Proving the ground-state spin of a complete bipartite graph of 3 and 4 sites as a site energy varies

The seven sites have one orbital each, and the 12 bonds are 3–4, 1–4, 1–5, 1–6, 1–7, 2–4, 2–5, 2–6, 2–7, 3–5, 3–6 and 3–7. The Hamiltonian is H = −t Σ hᵢⱼ + U Σ nᵢ↑nᵢ↓, where hᵢⱼ = Σσ (c†ᵢσ cⱼσ + h.c.) hops along a bond. Here t = 1 and U = 4, so energies are in units of t.

Let H(λ) be this Hamiltonian with the energy of sites 4, 5 and 6 lowered by λ. E(S) is the finite model's lowest energy with five electrons and total spin S. Which spin is lowest at each point of 0 ≤ λ ≤ 5?

Lower bounds are rounded down, intervals where the spin is proved are rounded inwards, and those that contain a crossing outwards. Percentages come from the printed intervals.

Values on a grid prove nothing in between, but each E is a minimum of functions linear in λ, and so is concave. It therefore lies above the chord through any two lower bounds, between their points, and below the straight line ⟨H(λ)⟩ of any one trial state, whose slope is that state's occupation of the shifted sites, with a minus sign. The lower bounds below come from verified Cholesky factorizations (the numbers of multiplets are 490 for S = 1/2 and 224 for S = 3/2; 0.6 s in all), and the lines from the lowest state at each point, rounded upwards.

λ | E(1/2) ≥ | line above E(1/2) | E(3/2) ≥ | line above E(3/2) | other spins ≥
0 | −5.5889 | −5.5888 − 2.2646λ | −5.4558 | −5.4557 − 2.1505λ | −3.4642
0.45 | −6.6796 | −5.4662 − 2.696λ | −6.6700 | −5.3578 − 2.9157λ | −4.6548
0.5 | −6.8145 | −5.4629 − 2.7031λ | −6.8159 | −5.3548 − 2.9219λ | −4.7882
2 | −11.0283 | −5.2 − 2.9141λ | −11.3351 | −5.1318 − 3.1015λ | −8.8835
3 | −14.4121 | −3.7885 − 3.5411λ | −14.4947 | −4.8424 − 3.2173λ | −11.6942
3.2 | −15.1263 | −3.6015 − 3.6014λ | −15.1404 | −4.771 − 3.2404λ | −12.2622
3.24 | −15.2706 | −3.5622 − 3.6136λ | −15.2702 | −4.7562 − 3.245λ | −12.3760
5 | −22.0786 | −1.6002 − 4.0956λ | −21.1574 | −3.9433 − 3.4428λ | −17.4396

The lines above E(1/2) from λ = 3.24 and 5 meet at λ ≈ 4.07054, at a height of −18.2715. The nearest rival chord, under E(3/2), is at −18.0484 there and clears both ends too, so S = 1/2 on that whole interval. Between λ = 0 and 0.45, the chord under E(3/2) minus the line −5.5888 − 2.2646λ above E(1/2) goes from 0.1330 to −0.06213, which gives S = 1/2 from 0 up to 0.306. Between λ = 0.5 and 0.45, the chord under E(1/2) minus the line −5.3548 − 2.9219λ above E(3/2) goes from 0.00125 to −0.009945, which gives S = 3/2 from 0.5 down to 0.4945. The points were chosen one at a time, each near the middle of a long stretch that was still open. Using every interval's chords and the lines from its two ends, they decide this much:

point added | proved | share of the range left open
0 and 5 | S = 1/2 on (0, 0.15) and (4.04, 5) | 78%
2 | S = 1/2 on (0, 0.19) and (3.88, 5); S = 3/2 on (1.2, 2.52) | 47%
3 | S = 1/2 on (0, 0.19) and (3.4, 5); S = 3/2 on (1.2, 3.13) | 26%
0.5 | S = 1/2 on (0, 0.41) and (3.4, 5); S = 3/2 on (0.5, 3.13) | 7.2%
3.2 | S = 1/2 on (0, 0.41) and (3.26, 5); S = 3/2 on (0.5, 3.22) | 2.6%
0.45 | S = 1/2 on (0, 0.493) and (3.256, 5); S = 3/2 on (0.495, 3.222) | 0.72%
3.24 | S = 1/2 on (0, 0.4932) and (3.2399, 5); S = 3/2 on (0.4945, 3.2383) | 0.058%

The doublet and the quartet cross somewhere in 0.4932 ≤ λ ≤ 0.4945. At λ = 0.5 their lines' slopes are −2.7031 and −2.9219, so raising λ favours the quartet. The quartet and the doublet cross somewhere in 3.2383 ≤ λ ≤ 3.2399. At λ = 3.24 their lines' slopes are −3.245 and −3.6136, so raising λ favours the doublet.